Frustrating spins 1 on a pair of butterflies linked at the bodies

All 8 sites have spin s = 1. H = Σ J Sᵢ·Sⱼ over 12 bonds:
J = 4 on 1–5, 2–6
J = 1 on 1–3, 1–4, 2–3, 2–4, 5–7, 5–8, 6–7, 6–8
J = x on 1–2, 5–6
As x rises from 0, bound the first point x* at which the ground state's total spin changes.

Bounds are rounded outwards (lower ones down, upper ones up), and the intercepts and slopes of the states' lines are rounded up.

Write H = A + xB. For x ≤ 0, Lieb–Mattis applies to the sublattices {1,2,7,8} and {3,4,5,6}, of spins 4×1 = 4 and 4×1 = 4, so S = 0. Let E be the lowest energy with S = 0, and F that of the other 8 sectors. Certified diagonalization (<0.1 s) gives, at x = 0:
S | multiplets | energy ≥ | slope ⟨B⟩ ≤
0 | 91 | −21.809 | 1.366
1 | 232 | −21.440 | 1.333
2 | 280 | −20.644 | 1.251
3 | 238 | −19.275 | 1.067
The 5 sectors left out have energy ≥ −17.084.

Split B into solvable pieces:
  S₁·S₂ ≥ −1×(1 + 1) = −2; likewise S₅·S₆
So B ≥ −2×2 = −4. By Weyl, F ≥ −21.44 − 4x while E's state at x = 0 gives E ≤ −21.808 + 1.366x, so x* ≥ 0.368/5.366 ≥ 0.0685.

E and F are concave, so they lie above their chords and below their states' lines ⟨A⟩ + x⟨B⟩. The spin holds while one of E's lines is under F's chords, and has changed once one of F's lines is under E's chords.
x = 2: E ≥ −20.794 with line −19.11 − 0.841x, and F ≥ −20.588 (S = 1) with line −18.666 − 0.96x.
  −21.808 + 1.366x minus F's chord is −0.368 at 0 and 1.512 at 2, so x* ≥ 2×0.368/1.88 ≥ 0.39.
x = 1: E ≥ −20.747 with line −21.394 + 0.649x, and F ≥ −20.431 (S = 1) with line −20.996 + 0.566x.
  [0, 1] is safe: at worst, where two of E's lines meet at 0.414/0.717, −21.019 < −20.858.
  −21.394 + 0.649x minus F's chord is −0.314 at 1 and 0.492 at 2, so x* ≥ 1 + 1×0.314/0.806 ≥ 1.38.
x = 1.5: E ≥ −20.58 with line −20.549 − 0.02x, and F ≥ −20.315 (S = 1) with line −20.111 − 0.134x.
  [1, 1.5] is safe: at worst, where two of E's lines meet at 0.845/0.669, −20.574 < −20.370.
  [1.5, 2] is safe: at worst, where two of E's lines meet at 1.439/0.821, −20.584 < −20.453.

So S = 0 for every x up to 2, and x* is larger, if it exists. Classical spins start to cant near 1.00. Further diagonalization finds a ground state with S = 0 at x = 3, 5 and 10.